The one-dimensional exponential model of H₃

Three electrons on a continuous line repel by w(r) = exp(−r/3), in atomic units. Fixed nuclei of charges 1, 1 and 1 at x = −3, 0 and 3 attract each with v(x) = −exp(−|x + 3|/3) − exp(−|x|/3) − exp(−|x − 3|/3). E is the lowest doublet. Nuclear repulsion is not included.

Bounds, including those on v, orbital energies and Onsager's cost, are rounded outwards (lower ones down, upper ones up). Gaps and the percentage recovered come from the printed numbers.

Cutting the line at ±12 with Neumann conditions can only lower E, and v ≥ −0.075 outside. With one, two or three electrons out there, their repulsion dropped and the rest bounded as below, the energy is at least −2.414 − 0.075 = −2.489, −1.463 − 2 × 0.075 = −1.613 or −3 × 0.075 = −0.225. So a lower bound for |x| < 12 holds on the whole line, up to −2.489.

At the nuclei, v(0) = −exp(−1) − 1 − exp(−1) = −1.736 and v(3) = −exp(−2) − exp(−1) − 1 = −1.503. Inside the cuts, orbitals 1 to 5 have energies of at least −1.463, −1.225, −1.015, −0.707, −0.491. Dropping w gives E ≥ −2 × 1.463 − 1.225 = −4.151.

Onsager: w is positive definite, so the three electrons with countercharges 0.8, 0.9 and 0.8 at −3, 0 and 3 have energy ≥ 0, self-terms included. In place of their repulsion, v becomes −0.2 exp(−|x + 3|/3) − 0.1 exp(−|x|/3) − 0.2 exp(−|x − 3|/3), at a cost of ½(3 + 0.8² + 0.9² + 0.8²)w(0) + 1.44w(3) + 0.64w(6) ≤ 3.162. The new levels inside the cuts give E ≥ −2 × 0.204 − 0.125 − 3.162 = −3.695, recovering 37% of w's effect (about 1.23).

A preliminary trial state gives E ≤ −2.91. Bazley's inequality w ≥ P[P(w + c)⁻¹P]⁻¹P − c holds for any projection P and shift c > 0. If P keeps the orbital products with energy under the cutoff −2.91 + 3c, all others stay at or above −2.91, and a finite matrix gives the bound. Projected singly, the pairs in the orbitals (1,1,2), even or odd under exchange, would trade means for harmonic means:
pair | number | ⟨w⟩ | 1/⟨1/(w + 0.02)⟩ − 0.02
(1,1) even | 1 | 0.628 | 0.533
(1,2) odd | 1.5 | 0.483 − 0.118 ≈ 0.365 | 0.299
(1,2) even | 0.5 | 0.483 + 0.118 ≈ 0.601 | 0.509
First order is about −4.151 + 0.628 + 1.5 × 0.365 + 0.5 × 0.601 ≈ −2.675. The cutoff −2.85 keeps 32 doublets and gives −2.923. The best trial state's main configurations in the first eight orbitals have these uncertified weights.
orbitals | energy | in that matrix's lowest state | in the best trial state
(1,1,2) | −2 × 1.463 − 1.225 = −4.151 | 0.5817 | 0.5746
(1,2,3) | −1.463 − 1.225 − 1.015 = −3.703 | 0.2778 | 0.2804
(1,1,4) | −2 × 1.463 − 0.707 = −3.633 | 0.0903 | 0.0917
(1,3,4) | −1.463 − 1.015 − 0.707 = −3.185 | 0.0272 | 0.0262
(1,2,5) | −1.463 − 1.225 − 0.491 = −3.179 | 0.0125 | 0.0120
(2,3,3) | −1.225 − 2 × 1.015 = −3.255 | 0.0074 | 0.0053
(3,3,4) | −2 × 1.015 − 0.707 = −2.737 | left out | 0.0020
all others | – | 0.0031 | 0.0078

Rayleigh–Ritz with walls at ±12 gives upper bounds, and gaps are relative to w's effect, 1.23.
c | cutoff | Neumann states | lower | upper | gap | time
0.02 | −2.85 | 32 | −2.923 | −2.911 | 0.98% | 70 ms
0.2 | −2.31 | 80 | −2.9200 | −2.9185 | 0.12% | 80 ms
0.5 | −1.41 | 262 | −2.91944 | −2.91883 | 0.050% | 0.14 s
1 | 0.09 | 883 | −2.91918 | −2.91892 | 0.021% | 0.74 s
So −2.91918 ≤ E ≤ −2.91892. The trial state has ⟨Σw⟩ ≈ 1.00 and largest natural occupations 1.827, 0.998, 0.167, 0.007, with 1.004, 0.992 and 1.004 electrons nearest to x = −3, 0 and 3.

Moving the three nuclei gives:
spacings | nuclear repulsion | that plus E
2, 2 | 2w(2) + w(4) = 1.2904 | [−2.06228, −2.06176]
2.5, 2.5 | 2w(2.5) + w(5) = 1.0581 | [−2.06343, −2.06281]
3, 3 | 2w(3) + w(6) = 0.871094 | [−2.04809, −2.04782]
3.5, 3.5 | 2w(3.5) + w(7) = 0.7198 | [−2.02969, −2.02943]
4.5, 4.5 | 2w(4.5) + w(9) = 0.4960 | [−2.00385, −2.00374]
So along this path the total has a local minimum between (2, 2) and (3, 3).